Glauber dynamics of the Ising model with mixed couplings in a field on the square–octagon lattice

Every site of the square–octagon lattice (each site has 2 square bonds and 1 linking bond) has a spin + or −. A configuration's weight has a factor 2/5 per square bond with equal spins, 6/5 per linking bond with equal spins and 5 per +. At rate 1 each site is redrawn given the rest. Bound the generator's least nonzero decay rate Δ, for all large periodic systems whose sides are multiples of 6 cells.

All bounds and ranges are rounded outwards (lower limits down, upper ones up). The percentage width comes from the printed bounds.

Dobrushin's bound. A one-site difference between two coupled copies heals at rate 1. It spreads to a neighbour no faster than its influence, the total variation by which it changes that neighbour's law. So Δ ≥ 1 − Σ influence. Throughout, outside neighbours are treated as independent, even if shared or adjacent, which only adds cases. A site's law, as one neighbour (the partner) changes, with one row for each value of its odds:
other neighbours | odds +:− without the partner | P(+) if the partner is +, − | influence (decimals rounded up)
square bond:
square +, linking + | 12:5 | 24/49, 6/7 | 18/49
square +, linking − | 5:3 | 2/5, 25/31 | 63/155
square −, linking + | 15:1 | 6/7, 75/77 | 9/77
square −, linking − | 125:12 | 25/31, 625/649 | 0.1566
linking bond:
square ++ | 4:5 | 24/49, 2/5 | 22/245
square +− | 5:1 | 6/7, 25/31 | 11/217
square −− | 125:4 | 75/77, 625/649 | 50/4543
Here 1 − (2·63/155 + 1·22/245) gives Δ ≥ 0.0973.

Pairs. Minus the generator is a sum H of projectors hₓ = 1 − (conditional average over site x), which commute unless adjacent, so H² ≥ H + Σ{h,h′} over bonds. Also {h,h′} ≥ −c(h + h′), with c the two sites' maximal correlation given the rest. The largest distinct values:
bond | their odds without each other | joint weights | c²
square | 5:3, 5:3 | [[50,75], [75,18]] | 4725²/(125·93·125·93) = 3969/24025
linking | 4:5, 4:5 | [[48,50], [50,75]] | 1100²/(98·125·98·125) = 484/60025
So the largest c on each bond equals the largest influence, and this gains nothing on Dobrushin.

The coefficient of h may depend on the other sites, which h leaves alone. An exact check shows {h,h′} + ah + a′h′ ≥ 0 with these a, listed by the site's odds without its partner, for partner +, −:
square bond: 12:5 → 0.31, 0.57; 15:1 → 0.12, 0.32; 125:12 → 0.15, 0.4; 5:3 → 0.34, 0.56
linking bond: 4:5 → 0.12, 0.07; 5:1 → 0.06, 0.04; 125:4 → 0.12, −0.05
Over its bonds, a site's a add up to 2·0.31 + 0.12 = 0.74 amid square ++, linking +; 0.57 + 0.12 + 0.06 = 0.75 amid square +−, linking +; 2·0.34 + 0.07 = 0.75 amid square ++, linking −; 0.15 + 0.56 + 0.04 = 0.75 amid square +−, linking −; 2·0.32 + 0.12 = 0.76 amid square −−, linking +; 2·0.4 − 0.05 = 0.75 amid square −−, linking −. The largest possible sum is 0.76, so Δ ≥ 0.24.

Clusters. A semidefinite program shares the products in H² among the bonds and the connected sets of k sites, so that each set's Σb{h,h′} + Σah is ≥ 0 for every boundary. Then Δ ≥ 1 − Σa, summed over the sets that contain a site.
k | shapes | boundary cases | Δ ≥ (each a constant) | Δ ≥ (each a depends on the neighbours) | unknowns in the latter | seconds
2 | 2 | 16 | 0.0972 | 0.265 | 14 | 0.01
3 | 2 | 60 | 0.225 | 0.307 | 55 | 0.06
4 | 5 | 157 | 0.295 | 0.338 | 120 | 1
5 | 6 | 452 | 0.312 | 0.341 | 254 | 21
Without the positive products of non-neighbours, k = 5 gives 0.281.

Upper bound. Δ ≤ ⟨H²⟩/⟨H⟩ for any test function. Take Σεₓuₓ, with u = 1, −1 on +, − and ε changing sign across square bonds only. With dₓ = hₓuₓ, the ratio is 1 + 2Σ_bonds Re(ε*ε′)⟨dd′⟩/Σ_sites |ε|²⟨d²⟩. Each average lies between its extremes over all boundary conditions of a surrounding patch:
patch | ⟨d²⟩ | ⟨dd′⟩ square | ⟨dd′⟩ linking | Δ ≤
6 sites (0.01 s) | 0.626 to 0.747 | 0.167 to 0.204 | −0.0754 to −0.0265 | 0.518
10 sites (0.02 s) | 0.663 to 0.737 | 0.178 to 0.202 | −0.0504 to −0.0387 | 0.465
14 sites (0.04 s) | 0.667 to 0.718 | 0.183 to 0.196 | −0.0488 to −0.0413 | 0.433
20 sites (0.8 s) | 0.676 to 0.705 | 0.185 to 0.194 | −0.0472 to −0.0419 | 0.416
Per cell, the last is 1 + (−8·0.185 − 4·0.0419)/(4·0.705). So 0.341 ≤ Δ ≤ 0.416, a width of 18% of the upper bound.